Temple's bound by hand for the lowest S level of charges −2, −1, +4 with masses 1, 2, ∞

Particles 1, 2 and 3 have charges −2, −1, +4 and masses 1, 2, ∞, and move in continuous space. With ħ = 1,
H = p₁²/2 + p₂²/4 − 8/r₁ − 4/r₂ + 2/r₁₂,
where r₁ and r₂ are measured from particle 3.
The S sector has L = 0 and even parity. Its continuum starts at E∞ = −32, the 1s energy of the pair (1, 3). Enclose its lowest level E₁ with a single exponential, relative to the binding energy B = E∞ − E₁.

Bounds are rounded outwards (lower ones down, upper ones up). Gaps and the final percentages come from the printed numbers.

The next level. Removing the positive term 2/r₁₂ lowers the first levels to −48 (1s1s), −36 (1s2s) and −304/9 (1s3s). On 1s1s and 1s2s, r₁₂ has the matrix D ≈ [0.27344, −0.056312; −0.056312, 0.77701], and by Cauchy–Schwarz 1/r₁₂ is at least the operator that is D⁻¹ on them and 0 elsewhere (Bazley's projection). Adding 2D⁻¹ to their energies gives [−40.575, 0.538; 0.538, −33.387], with eigenvalues −40.615 and −33.347. 1s3s and the higher states stay put, so, rounding down, E₂ ≥ −33.78. With no level in between, (H − E₁)(H + 33.78) ≥ 0, which is Temple's E₁ ≥ ⟨H⟩ − σ²/(−33.78 − ⟨H⟩) for a state with ⟨H⟩ < −33.78 and variance σ².

An uncorrelated function. Take φ = exp(−7.5r₁ − 7r₂), with θᵢ the angle at particle i:
Hφ/φ = −40.375 − 0.5/r₁ − 0.5/r₂ + 2/r₁₂.
Here ⟨1/r₁⟩ = 7.5, ⟨1/r₂⟩ = 7 and ⟨1/r₁₂⟩ ≈ 4.5248, so ⟨H⟩ ≈ −40.3750 − 3.7500 − 3.5000 + 9.0496 = −38.5754, which rounds up to −38.57. Also ⟨1/r₁₂²⟩ ≈ 34.950, ⟨1/r₁²⟩ = 112.5, ⟨1/(r₁r₁₂)⟩ = 67725/1682, ⟨1/r₂²⟩ = 98 and ⟨1/(r₂r₁₂)⟩ = 32340/841. The covariances of 1/r₁, 1/r₂ and 1/r₁₂ are
[56.25, 0, 6.329; 0, 49.00, 6.781; 6.329, 6.781, 14.48].
Weighted by the coefficients in Hφ/φ, the diagonal gives 14.06 + 12.25 + 57.92 and the cross terms −26.22, so σ² ≈ 58.0. Subtracting 58.0/4.79 gives −50.7 ≤ E₁ ≤ −38.57.

A correlated function. Take φ = exp(−8r₁ − 8r₂ + 0.9r₁₂):
Hφ/φ = −48.6075 + 0.65/r₁₂ + 7.2 cos θ₁ + 3.6 cos θ₂.
Here ⟨1/r₁₂⟩ ≈ 4.3482, ⟨cos θ₁⟩ = 31280/47681 and ⟨cos θ₂⟩ = 31280/47681, so ⟨H⟩ ≈ −48.60750 + 2.82633 + 4.72339 + 2.36170 = −38.69608, which rounds up to −38.696. The covariances of 1/r₁₂, cos θ₁ and cos θ₂ are
[12.784, −0.38268, −0.38268; −0.38268, 0.17925, −0.047835; −0.38268, −0.047835, 0.17925].
Weighted by the coefficients in Hφ/φ, the diagonal gives 5.4012 + 9.2923 + 2.3231 and the cross terms −7.8526, so σ² ≈ 9.164. Subtracting 9.164/4.916 gives −40.57 ≤ E₁ ≤ −38.696.

For scale, a separate calculation with 91 Hylleraas terms gives −38.93292 ≤ E₁ ≤ −38.93271, whose upper end gives B ≈ 6.93. These are several choices of exp(−αr₁ − βr₂ + γr₁₂), some tuned on a coarse grid:
choice | α, β, γ | E₁ ≤ | σ² | E₁ ≥ | gap/B
hydrogenic | 8, 8, 0 | −38.00 | 70.7 | −54.8 | 2.4
tuned for ⟨H⟩ at γ = 0 | 7.5, 6.5, 0 | −38.61 | 60.7 | −51.2 | 1.8
tuned for Temple at γ = 0 | 7.5, 7, 0 | −38.57 | 58.0 | −50.7 | 1.8
tuned for ⟨H⟩ | 8, 7, 0.7 | −38.83 | 13.8 | −41.57 | 0.40
tuned for Temple | 8, 8, 0.9 | −38.696 | 9.164 | −40.57 | 0.27
exact cusps | 8, 8, 4/3 | −38.58 | 19.35 | −42.62 | 0.58

One more term, ψ = (1 + t f) exp(−8r₁ − 8r₂ + 0.9r₁₂), with t chosen for the lower bound:
f | t | E₁ ≤ | σ² | E₁ ≥ | gap/B
r₁₂² | −0.29 | −38.655 | 8.264 | −40.36 | 0.25
r₁r₂ cos θ₃ | 1.2 | −38.73 | 6.01 | −39.95 | 0.18
r₂ | 0.2 | −38.75 | 8.51 | −40.47 | 0.25
r₂² | 1.7 | −38.84 | 7.53 | −40.33 | 0.22
The table leaves out f = r₁₂, (r₁ − r₂)², r₁r₂, r₁ and (r₁₂ − r₂), each of which removes under 3% of the lower bound's error. For f = r₁r₂ cos θ₃, in Lehmann's form, E₁ ≥ −33.78 + ‖(H + 33.78)ψ‖²/⟨ψ|H + 33.78|ψ⟩ ≈ −33.78 − (33.33 − 4.572t + 1.713t²)/(4.916 + 0.04215t − 0.03676t²), which at t = 1.2 is at least −39.95.

Measured from −38.93271, that function's upper bound is 2.9% of B higher and its lower bound 15% lower, against 130% without repulsion. Bazley's small matrix itself gives E₁ ≥ −40.62, which is 24% lower.